CO¹³⁺ at a bond length of 0.4: a moment bootstrap for the energy, and which identities to add

An electron moves around two fixed nuclei on the z axis: A, of charge 8, at z = −0.2, and B, of charge 6, at z = 0.2. Its distances are a from A and b from B. E is the ground-state energy. In atomic units, without the constant Coulomb energy between A and B,
  H = −∇²/2 + V, with V = −8/a − 6/b.
A large variational calculation gives E ≈ −48.3448 (computed), and the continuum starts at 0. The task is to prove a lower bound without a basis set.

The configurations are |a − b| ≤ 0.4 ≤ a + b. Let c = (a² + b² − 0.16)/(2ab), the cosine of the angle between the directions to A and B. The lowest state is unique and has no nodes, so it is a function of a and b. With Δ = ∇²,
  |∇a|² = 1, |∇b|² = 1, ∇a·∇b = c, Δa = 2/a, Δb = 2/b.

Let ψ be the lowest state, ⟨X⟩ the mean of X with weight |ψ|², and g = ∇ ln ψ. For any function f, ⟨f(H − E)⟩ = 0, which after integrating by parts reads
  ⟨f|g|²/2 + f(V − E) − Δf/4⟩ = 0.
For any vector field Y, integrating by parts gives
  ⟨Y·g + div Y/2⟩ = 0,
where div(h∇v) = ∇h·∇v + hΔv. Here Y and ∇f must stay bounded near the charges, have no jumps, and grow at most like a power, so that no boundary term is left. The bootstrap keeps a few of these identities, forgets that they come from a wave function, and allows any probability distribution of the configuration and of g that satisfies them. The bound is the lowest energy of any allowed distribution. An identity that this distribution already satisfies can't improve it alone. One that it violates may not either, if other distributions tie with it. To prove a bound, add the identities with multipliers, so that f and Y become sums. Completing the square in g gives
  ⟨f(V − E) − Δf/4 + div Y/2 − |Y|²/(2f)⟩ ≤ 0, provided that f ≥ 0.
So if the function in these brackets is nowhere negative with E₀ in place of E, then (E − E₀)⟨f⟩ ≥ 0, and E ≥ E₀. “Proved” means that this was verified rigorously for all configurations by Bernstein subdivision. Proved bounds are rounded down, and the gaps and their percentages come from the bounds and E as printed. Limits are for ε → 0⁺, and a vanishing probability can still add to a mean that is large there. The distributions are rounded, so they meet even the kept identities only to within about 3% of their terms.

Each round scans a list of 28 simple identities for single additions, taking each f with its matching Y. It also looks for groups, by adding all the identities up to some degree and, if they gain, dropping the least useful in turn. It sets aside additions that gain too little, are numerically doubtful, or would bring more than 6 new identities or 17 in all. Of the rest it keeps the one with the largest estimate of ln(old gap/new gap)/(n + 1), even if another has a better bound. Here n is the number of identities added, and the gap is to the computed E. Any other additions shown are picked afterwards, and only if their bounds are worse and don't nearly tie. The tests on the distributions also come afterwards, and play no part in the choice.

Start with (1), (2) and (3):
  (1) f = 1: ⟨|g|²⟩/2 − 8⟨1/a⟩ − 6⟨1/b⟩ − E = 0.
  (2) Y = ∇a: ⟨∇a·g⟩ + ⟨1/a⟩ = 0.
  (3) Y = ∇b: ⟨∇b·g⟩ + ⟨1/b⟩ = 0.
With f = 1 and Y = 8∇a + 6∇b, E ≥ −98 is proved, which leaves a gap of 50 to the computed E.
The allowed distribution with the lowest energy is about this one (computed), which no wave function has:
  probability 1 at a = 0.2, b = 0.6 (on the axis, on the side of A), with g = −8∇a − 6∇b
  probability 12ε at a = 0.4 + ε, b = ε (at B), with g = −8∇a − 6∇b
  probability 9ε at a = ε, b = 0.4 + ε (at A), with g = −8∇a − 6∇b

Round 1. Some of the candidate identities, tested on this distribution with E = −98:
  (4) f = b²: ⟨b²|g|²⟩/2 − 3/2 − 8⟨b²/a⟩ − 6⟨b⟩ − E⟨b²⟩ = 0.
    Here the left side is 35.3 − 1.5 − 25.9 − 3.6 + 35.3 ≈ 39.6.
  (5) Y = b²∇a: ⟨b²∇a·g⟩ + ⟨b²/a⟩ + ⟨bc⟩ = 0.
    Here the left side is −5.04 + 3.24 + 0.60 ≈ −1.20.
  (6) Y = b²∇b: ⟨b²∇b·g⟩ + 2⟨b⟩ = 0.
    Here the left side is −5.04 + 1.20 ≈ −3.84.
  (7) f = b: ⟨b|g|²⟩/2 − ⟨1/b⟩/2 − 6 − 8⟨b/a⟩ − E⟨b⟩ = 0.
    Here the left side is 58.8 − 6.8 − 6.0 − 52.8 + 58.8 ≈ 52.0.
  (8) Y = b∇a: ⟨b∇a·g⟩ + ⟨b/a⟩ + ⟨c⟩/2 = 0.
    Here the left side is −8.40 + 6.60 + 0.50 ≈ −1.30.
  (9) Y = a∇a: ⟨a∇a·g⟩ + 3/2 = 0.
    Here the left side is −2.80 + 1.50 ≈ −1.30.
  (10) f = a: ⟨a|g|²⟩/2 − ⟨1/a⟩/2 − 8 − 6⟨a/b⟩ − E⟨a⟩ = 0.
    Here the left side is 19.6 − 7.0 − 8.0 − 30.8 + 19.6 ≈ −6.6.
  (11) Y = a∇b: ⟨a∇b·g⟩ + ⟨a/b⟩ + ⟨c⟩/2 = 0.
    Here the left side is −2.80 + 5.13 + 0.50 ≈ 2.83.
  (12) Y = b∇b: ⟨b∇b·g⟩ + 3/2 = 0.
    Here the left side is −8.40 + 1.50 ≈ −6.90.
  (13) f = a²: ⟨a²|g|²⟩/2 − 3/2 − 6⟨a²/b⟩ − 8⟨a⟩ − E⟨a²⟩ = 0.
    Here the left side is 3.9 − 1.5 − 11.9 − 1.6 + 3.9 ≈ −7.2.
  (14) Y = a²∇a: ⟨a²∇a·g⟩ + 2⟨a⟩ = 0.
    Here the left side is −0.560 + 0.400 ≈ −0.160.
  (15) Y = a²∇b: ⟨a²∇b·g⟩ + ⟨a²/b⟩ + ⟨ac⟩ = 0.
    Here the left side is −0.56 + 1.99 + 0.20 ≈ 1.63.
Adding identities to those kept so far would give (computed):
  (4), (5) and (6): E ≥ −57
  (9), (10) and (11): E ≥ −55
  (7), (8) and (12): E ≥ −54
  (7), (8), (9) and (11): E ≥ −50
  (13), (14) and (15): E ≥ −52
Keep (7), (8), (9) and (11). Leaving one of them out would give, for example (computed):
  (7), (8) and (9) alone: E ≥ −58
  (7), (8) and (11) alone: E ≥ −59
With f = 1 + 2.8b and Y = (7.83 − 14.2a + 25b)∇a + (2.2 + 16a)∇b, E ≥ −50.6 is proved, which leaves a gap of 2.3.
The allowed distribution with the lowest energy is about this one (computed), which no wave function has:
  probability 0.39 at a = 0.135, b = 0.535 (on the axis, on the side of A), with g = −7.72∇a − 1.7∇b
  probability 0.26 at a = 0.08, b = 0.32 (between A and B, on the side of A), with g = −7.75∇a − 1.8∇b
  probability 0.24 at a = 0.495, b = 0.165 (on the side of B), with g = −3.37∇a − 6.92∇b
  probability 0.11 at a = 0.335, b = 0.065 (between A and B, on the side of B), with g = −3.97∇a − 6.4∇b

Round 2. Some of the candidate identities, tested on this distribution with E = −50.6:
  (10) as above.
    Here the left side is 8.2 − 3.5 − 8.0 − 8.7 + 11.6 ≈ −0.4.
  (16) f = ab: ⟨ab|g|²⟩/2 − ⟨a/b⟩/2 − ⟨b/a⟩/2 − 6⟨a⟩ − 8⟨b⟩ − ⟨c⟩/2 − E⟨ab⟩ = 0.
    Here the left side is 2.27 − 0.73 − 1.34 − 1.37 − 2.71 − 0.09 + 2.88 ≈ −1.09.
  (17) Y = ab∇b: ⟨ab∇b·g⟩ + 3⟨a⟩/2 + ⟨bc⟩/2 = 0.
    Here the left side is −0.413 + 0.344 + 0.073 ≈ 0.004.
  (18) Y = ab∇a: ⟨ab∇a·g⟩ + 3⟨b⟩/2 + ⟨ac⟩/2 = 0.
    Here the left side is −0.458 + 0.508 + 0.038 ≈ 0.088.
  (13) as above.
    Here the left side is 3.07 − 1.50 − 3.39 − 1.83 + 4.04 ≈ 0.39.
  (14) as above.
    Here the left side is −0.525 + 0.458 ≈ −0.067.
  (15) as above.
    Here the left side is −0.630 + 0.565 + 0.077 ≈ 0.012.
  (12) as above.
    Here the left side is −1.85 + 1.50 ≈ −0.35.
  (4) as above.
    Here the left side is 5.72 − 1.50 − 9.39 − 2.03 + 7.35 ≈ 0.15.
  (5) as above.
    Here the left side is −1.26 + 1.17 + 0.15 ≈ 0.06.
  (6) as above.
    Here the left side is −0.955 + 0.677 ≈ −0.278.
Adding identities to those kept so far would give (computed):
  (10): E ≥ −50.40
  (16), (17) and (18): E ≥ −49.27
  (13), (14) and (15): E ≥ −49.34
  (12): E ≥ −50.10
  (4), (5) and (6): E ≥ −49.88
Keep (16), (17) and (18). Leaving one of them out would give, for example (computed):
  (16) and (17) alone: no gain (meaning under about 1% of what is left to gain)
  (16) and (18) alone: no gain
With f = 1 − 0.13b + 0.4ab and Y = (7.196 − 13.13a + 1.5b + 27ab)∇a + (0.74 + 15.4a − 30ab)∇b, E ≥ −49.29 is proved, which leaves a gap of 0.95.
The allowed distribution with the lowest energy is about this one (computed), which no wave function has:
  probability 0.676 at a = 0.116, b = 0.407 (on the side of A), with g = −7.82∇a − 1.1∇b
  probability 0.12 at a = 0.65, b = 0.29 (on the side of B), with g = −4.03∇a − 4.91∇b
  probability 0.11 at a = 0.33, b = 0.07 (between A and B, on the side of B), with g = −3.59∇a − 5.13∇b
  probability 0.05 at a = 0.068, b = 0.468 (on the axis, on the side of A), with g = −8.26∇a − 0.87∇b
  probability 0.044 at a = 0.57, b = 0.63 (on the side of A), with g = −9.75∇a + 1.2∇b

Round 3. Some of the candidate identities, tested on this distribution with E = −49.29:
  (19) f = a³: ⟨a³|g|²⟩/2 − 3⟨a⟩ − 6⟨a³/b⟩ − 8⟨a²⟩ − E⟨a³⟩ = 0.
    Here the left side is 1.62 − 0.66 − 1.11 − 0.69 + 2.27 ≈ 1.43.
  (20) Y = a³∇a: ⟨a³∇a·g⟩ + 5⟨a²⟩/2 = 0.
    Here the left side is −0.356 + 0.216 ≈ −0.140.
  (21) Y = a³∇b: ⟨a³∇b·g⟩ + ⟨a³/b⟩ + 3⟨a²c⟩/2 = 0.
    Here the left side is −0.345 + 0.186 + 0.072 ≈ −0.087.
  (10) as above.
    Here the left side is 6.7 − 3.6 − 8.0 − 6.2 + 10.9 ≈ −0.2.
  (15) as above.
    Here the left side is −0.574 + 0.391 + 0.074 ≈ −0.109.
Adding identities to those kept so far would give (computed):
  (19), (20) and (21): E ≥ −48.75
  (10): no gain
  (15): E ≥ −49.17
Keep (19), (20) and (21). Leaving one of them out would give, for example (computed):
  (19) and (21) alone: E ≥ −48.77
  (19) and (20) alone: E ≥ −48.89
With f = 1 + 1.712b − 3ab + 2.94a³ and Y = (6.93 − 8.9a + 15b − 10ab + 9a³)∇a + (1.968 + 11.3a − 19ab + 20a³)∇b, E ≥ −48.76 is proved, which leaves a gap of 0.42.
The allowed distribution with the lowest energy is about this one (computed), which no wave function has:
  probability 0.35 at a = 0.294, b = 0.511 (on the side of A), with g = −7.14∇a − 2∇b
  probability 0.23 at a = 0.13, b = 0.37 (on the side of A), with g = −7.26∇a − 1.7∇b
  probability 0.17 at a = 0.397, b = 0.109 (on the side of B), with g = −4.16∇a − 5.55∇b
  probability 0.15 at a = 0.1, b = 0.3 (between A and B, on the side of A), with g = −7.18∇a − 1.8∇b
  probability 0.1 at a = 0.048, b = 0.448 (on the axis, on the side of A), with g = −7.64∇a − 1.2∇b
  probability 0.0027ε³ at a = 1/ε + 0.4, b = 1/ε (far away, on the axis, on the side of B), with g = −3.06∇a − 6.8∇b

Round 4. Some of the candidate identities, tested on this distribution with E = −48.76:
  (12) as above.
    Here the left side is −1.52 + 1.50 ≈ −0.02.
  (22) f = a²b: ⟨a²b|g|²⟩/2 − ⟨a²/b⟩/2 − 3⟨b⟩/2 − 6⟨a²⟩ − 8⟨ab⟩ − ⟨ac⟩ − E⟨a²b⟩ = 0.
    Here the left side is 0.82 − 0.16 − 0.56 − 0.38 − 0.62 − 0.06 + 1.12 ≈ 0.16.
  (23) Y = a²b∇a: ⟨a²b∇a·g⟩ + 2⟨ab⟩ + ⟨a²c⟩/2 = 0.
    Here the left side is −0.184 + 0.155 + 0.010 ≈ −0.019.
  (24) Y = a²b∇b: ⟨a²b∇b·g⟩ + 3⟨a²⟩/2 + ⟨abc⟩ = 0.
    Here the left side is −0.144 + 0.094 + 0.031 ≈ −0.019.
  (4) as above.
    Here the left side is 5.21 − 1.50 − 8.89 − 2.23 + 7.73 ≈ 0.32.
  (5) as above.
    Here the left side is −1.25 + 1.11 + 0.11 ≈ −0.03.
  (6) as above.
    Here the left side is −0.746 + 0.745 ≈ −0.001.
Adding identities to those kept so far would give (computed):
  (12): no gain
  (22), (23) and (24): E ≥ −48.66
  (4), (5) and (6): E ≥ −48.74
  (5): no gain
Keep (22), (23) and (24). Leaving one of them out would give, for example (computed):
  (22) and (23) alone: E ≥ −48.71
  (22) and (24) alone: E ≥ −48.68
With f = 1 + 1.658b − 1.7ab + 6.33a³ − 4.7a²b and Y = (7.5525 − 7.1a + 13.7b − 10ab + 20a³ − 20a²b)∇a + (1.636 + 10.3a − 7ab + 46a³ − 30a²b)∇b, E ≥ −48.68 is proved, which leaves a gap of 0.34.
One more round was tried, but did not end in a better proved bound.

With 16 identities, the gap is 0.68% of the first one, and 0.69% of the binding energy.